Model of an ion on sidebands of two modes with a Kerr term: bounds on ⟨a†a⟩

A doublet (σz = ±1, σ₊ = σ₋† = |↑⟩⟨↓|) couples to untruncated oscillators a and b. In units of a's quantum,
H = a†a + b†b + 0.1σz + 0.05a†²a² + 0.3(a²σ₊ + a†²σ₋) + (b†σ₊ + bσ₋).
Enclose ⟨a†a⟩ in the lowest of the states that H connects to |0,0,↓⟩ (no quanta in a, none in b).

Bounds are rounded outwards (lower ones down, upper ones up), and pivots are rounded down. Widths come from the printed numbers.

a²σ₊ annihilates |0,0,↓⟩, and b†σ₊ and a†²σ₋ alternately generate |0,0,↓⟩, |0,1,↑⟩, |2,1,↓⟩, |2,2,↑⟩, |4,2,↓⟩, …. In this chain d(n) = ⟨n|H|n⟩ and β(n) = ⟨n−1|H|n⟩², counting sites from 0.
|2j,j,↓⟩: d(2j) = 2j + j − 0.1 + 0.05(2j)(2j−1) = 0.2j² + 2.9j − 0.1, β(2j) = 0.09(2j)(2j−1).
|2j,j+1,↑⟩: d(2j+1) = 2j + (j+1) + 0.1 + 0.05(2j)(2j−1) = 0.2j² + 2.9j + 1.1, β(2j+1) = j+1.
Thus d = −0.1, 1.1, 3, 4.2, 6.5, 7.7, 10.4, 11.6, … and β = 0, 1, 0.18, 2, 1.08, 3, 2.7, 4, ….

The lowest state is a trial state for H + εa†a, whose lowest level therefore obeys E(ε) ≤ E(0) + ε⟨a†a⟩. So E(0) is needed from above, and E(±ε) from below. The state ψ = (50, −29, 4, −1) has Σψ² = 3358 and Σdψ² = −250 + 925.1 + 48 + 4.2 = 727.3, and the links subtract 2(1450√1 + 116√0.18 + 4√2) ≥ 3009.74, so ⟨H⟩ ≤ (727.3 − 3009.74)/3358 ≤ −0.6797. Its own value of a†a, (32 + 2)/3358 ≈ 0.0101, is no bound.

For ε = 0.05, d(2j) = 0.2j² + 3j − 0.1 and d(2j+1) = 0.2j² + 3j + 1.1. For any weight q > 0, a link can lower the energy by at most qψ(n)² + (β/q)ψ(n−1)², by a completed square. So H ≥ diag R, with R(n) = d(n) − q(n) − β(n+1)/q(n+1) and q(0) = 0. The weights q(2j) = 1.5(2j) and q(2j+1) = 2(j+1) give
R(2j) = 0.2j² + 3j − 0.1 − 1.5(2j) − 0.5 = 0.2j² − 0.6,
R(2j+1) = 0.2j² + 3j + 1.1 − 2(j+1) − 0.06(2j+1) = 0.2j² + 0.88j − 0.96.
Beyond site 3, R(n) ≥ R(4) = 0.2 ≥ x = −0.6796, so there the pivots of H − x, eliminated inwards by p(n) = d(n) − x − β(n+1)/p(n+1), are at least q(n). From q(4) = 6, rounding down:
p(3): 4.9796 − 1.08/6 → 4.7996
p(2): 3.7796 − 2/4.7996 → 3.3628
p(1): 1.7796 − 0.18/3.3628 → 1.726
p(0): 0.5796 − 1/1.726 → 0.0002
All are positive, so E(0.05) ≥ −0.6796.

For ε = −0.05, d(2j) = 0.2j² + 2.8j − 0.1 and d(2j+1) = 0.2j² + 2.8j + 1.1. The same q gives R(2j) = 0.2j² − 0.2j − 0.6 and R(2j+1) = 0.2j² + 0.68j − 0.96. Beyond site 3, R(n) ≥ R(4) = −0.2 ≥ x = −0.6805, and from q(4) = 6:
p(3): 4.7805 − 1.08/6 → 4.6005
p(2): 3.5805 − 2/4.6005 → 3.1457
p(1): 1.7805 − 0.18/3.1457 → 1.7232
p(0): 0.5805 − 1/1.7232 → 0.0001
So E(−0.05) ≥ −0.6805.

Hence ⟨a†a⟩ ≥ (−0.6796 + 0.6797)/0.05 = 0.002 and ⟨a†a⟩ ≤ (−0.6797 + 0.6805)/0.05 = 0.016. With more digits in the energies, and ⟨a†a⟩ ≈ 0.00930 as the scale:
last site kept | ε | lower | upper | width/⟨a†a⟩
1 | ±0.1 | −0.15 | 0.34 | 53
1 | ±0.01 | −1.49 | 1.49 | 320
1 | ±0.001 | −14.9 | 14.9 | 3204
3 | ±0.1 | 0.0080 | 0.0107 | 0.29
3 | ±0.01 | 0.002 | 0.017 | 1.6
3 | ±0.001 | −0.06 | 0.08 | 15
7 | ±0.1 | 0.0086 | 0.0101 | 0.16
7 | ±0.01 | 0.00923 | 0.00938 | 0.016
7 | ±0.001 | 0.009296 | 0.009311 | 0.0016

The curvature −E″(0) ≈ 0.013 adds about 0.013|ε| to the width at small ε, while errors in the energies are divided by |ε|. From the row with last site 7 and ε = ±0.001, 0.009296 ≤ ⟨a†a⟩ ≤ 0.009311.